Rydberg blockade on a 26-site patch of the honeycomb lattice, at detuning Δ = 2

26 atoms sit on a triangular grid of spacing 1 (dots are empty):
   .   1   2   .
 3   4   .   5   6
   .   7   8   .
 9  10   .  11  12
   .  13  14   .
15  16   .  17  18
   .  19  20   .
21  22   .  23  24
   .  25  26   .
A radius of 2.3 blockades 105 pairs. No such pair may be doubly excited. In units of half the Rabi frequency, H = −Σ σˣᵢ − Δk on the allowed configurations, where k counts excited atoms and Δ = 2. Bound the lowest energy E₀.

Bounds, including those on Hψ/ψ, ⟨k⟩ and the cliques' levels, are rounded outwards (lower ones down, upper ones up). Widths come from the printed bounds.

Keeping the blockade only inside the cliques {1,3,4,7}, {2,5,6,8}, {9,10,13,15,16}, {11,12,14,17,18}, {19,21,22,25}, {20,23,24,26} enlarges the space, which can only lower the energy. Each clique is then a superatom whose drive grows as √size, with lowest level −(2 + √(4 + 4×5))/2 > −3.45 and −(2 + √(4 + 4×4))/2 > −3.237, so E₀ ≥ −2×3.45 − 4×3.237 = −19.848.

Off-diagonal elements are ≤ 0, so E₀ ≥ min Hψ/ψ for any ψ > 0 (Barta). The N(k) configurations with k excitations leave at most F(k) atoms free to be excited. Take ψ = 0.76ᵏ. Then Hψ/ψ (last column) is lowest for an excited set that leaves the most free:
k | N | such a set | its free atoms | F | −k/0.76 − 2k − 0.76F ≥
0 | 1 | {} | {1…26} | 26 | −19.76
1 | 26 | {3} | {2,5,6,8,11…26} | 20 | −18.52
2 | 220 | {1,6} | {9,10,13…26} | 16 | −18.8
3 | 728 | {1,6,9} | {14,17…26} | 11 | −18.31
4 | 921 | {1,6,9,21} | {14,17,18,20,23,24,26} | 7 | −18.59
5 | 366 | {1,6,9,14,21} | {23,24,26} | 3 | −18.86
6 | 28 | {1,6,9,14,21,23} | {} | 0 | −19.9
So this ψ gives E₀ ≥ −19.90. From above, ψ = 0.95ᵏ weights the rows by N×0.9025ᵏ ≈ 1, 23.5, 179, 535, 611, 219, 15.1. The unrounded weights give ⟨k⟩ ≥ 3.546, so E₀ ≤ −(2 + 2/0.95)⟨k⟩ ≤ −14.55.

Now let ψ be any function of k. Barta gives E₀ ≥ −18.76 if every ratio r(k) = ψ(k+1)/ψ(k) has F(k)r(k) ≤ 18.76 − 2k − k/r(k−1). Rounding each down:
  r(0) = 18.76/26 → 0.721
  r(1) = (18.76 − 2 − 1/0.721)/20 → 0.768
  r(2) = (18.76 − 4 − 2/0.768)/16 → 0.759
  r(3) = (18.76 − 6 − 3/0.759)/11 → 0.8
  r(4) = (18.76 − 8 − 4/0.8)/7 → 0.822
  r(5) = (18.76 − 10 − 5/0.822)/3 → 0.892
and finally 18.76 − 12 − 6/0.892 ≈ 0.034 ≥ 0. This is a tridiagonal eigenproblem with squared off-diagonals (k+1)F(k) = 26, 40, 48, 44, 35, 18. Rayleigh's upper bound replaces F(k) by its mean (k+1)N(k+1)/N(k), giving 26, 2²×220/26 ≈ 33.8, 3²×728/220 ≈ 29.8, 4²×921/728 ≈ 20.2, 5²×366/921 ≈ 9.93, 6²×28/366 ≈ 2.75.

Or each excited atom brings its own factor:
atoms | neighbours | factor | true occupation ≈
3, 6, 21, 24 | 3: {1,4,7,9,10} | 1.12 | 0.41
1, 2, 25, 26 | 1: {2,3,4,5,7,8} | 0.92 | 0.30
9, 12, 15, 18 | 9: {3,4,7,10,13,15,16} | 0.69 | 0.19
4, 5, 22, 23 | 4: {1,2,3,5,7,8,9,10} | 0.64 | 0.04
10, 11, 16, 17 | 10: {3,4,7,8,9,11,13,14,15,16} | 0.66 | 0.04
7, 8, 19, 20 | 7: {1…5,8,9,10,11,13,14} | 0.25 | 0.005
13, 14 | 13: {7…11,14,15,16,17,19,20} | 0.91 | 0.23
Of the 2290 configurations, none is worse than the first of these three:
  {2,3,11,16,24,25} excited, none free: −12 − 2/0.92 − 2/1.12 − 2/0.66 ≥ −18.990
  {2,3,12,13,21,23} excited, none free: −12 − 1/0.92 − 2/1.12 − 1/0.69 − 1/0.91 − 1/0.64 ≥ −18.984
  {1,6,10,18,19} excited, none free: −10 − 1/0.92 − 1/1.12 − 1/0.66 − 1/0.69 − 1/0.25 ≥ −18.945
So E₀ ≥ −18.990, against −19.90 with one factor.

Barta's and Rayleigh's bounds, each optimized separately, with parameters counted after symmetry and widths relative to the 3.8498 that driving provably gains below −12:
  ψ(k), from the two tridiagonal eigenvalues (6 parameters): [−18.7515, −14.7676], 103%
  a factor per excited atom (7 parameters): [−18.9702, −15.3419], 94%
  × a function of k (12 parameters): [−17.5765, −15.4379], 56%
  × a factor per free atom (19 parameters, 0.1 s): [−16.5276, −15.7553], 20%
  × pair factors at distance 2 in the blockade graph (46 parameters, 0.4 s): [−16.2696, −15.7835], 13%
  eigenvector (all 2290 configurations): [−15.8499, −15.8498]

Elsewhere ψ(k) gives [−5.13, −4.68] at Δ = −4, [−11.72, −9.39] at Δ = 0 and [−120.90, −120.13] at Δ = 20. For large Δ the ends approach −6Δ − 18/Δ and −6Δ − 2.75/Δ.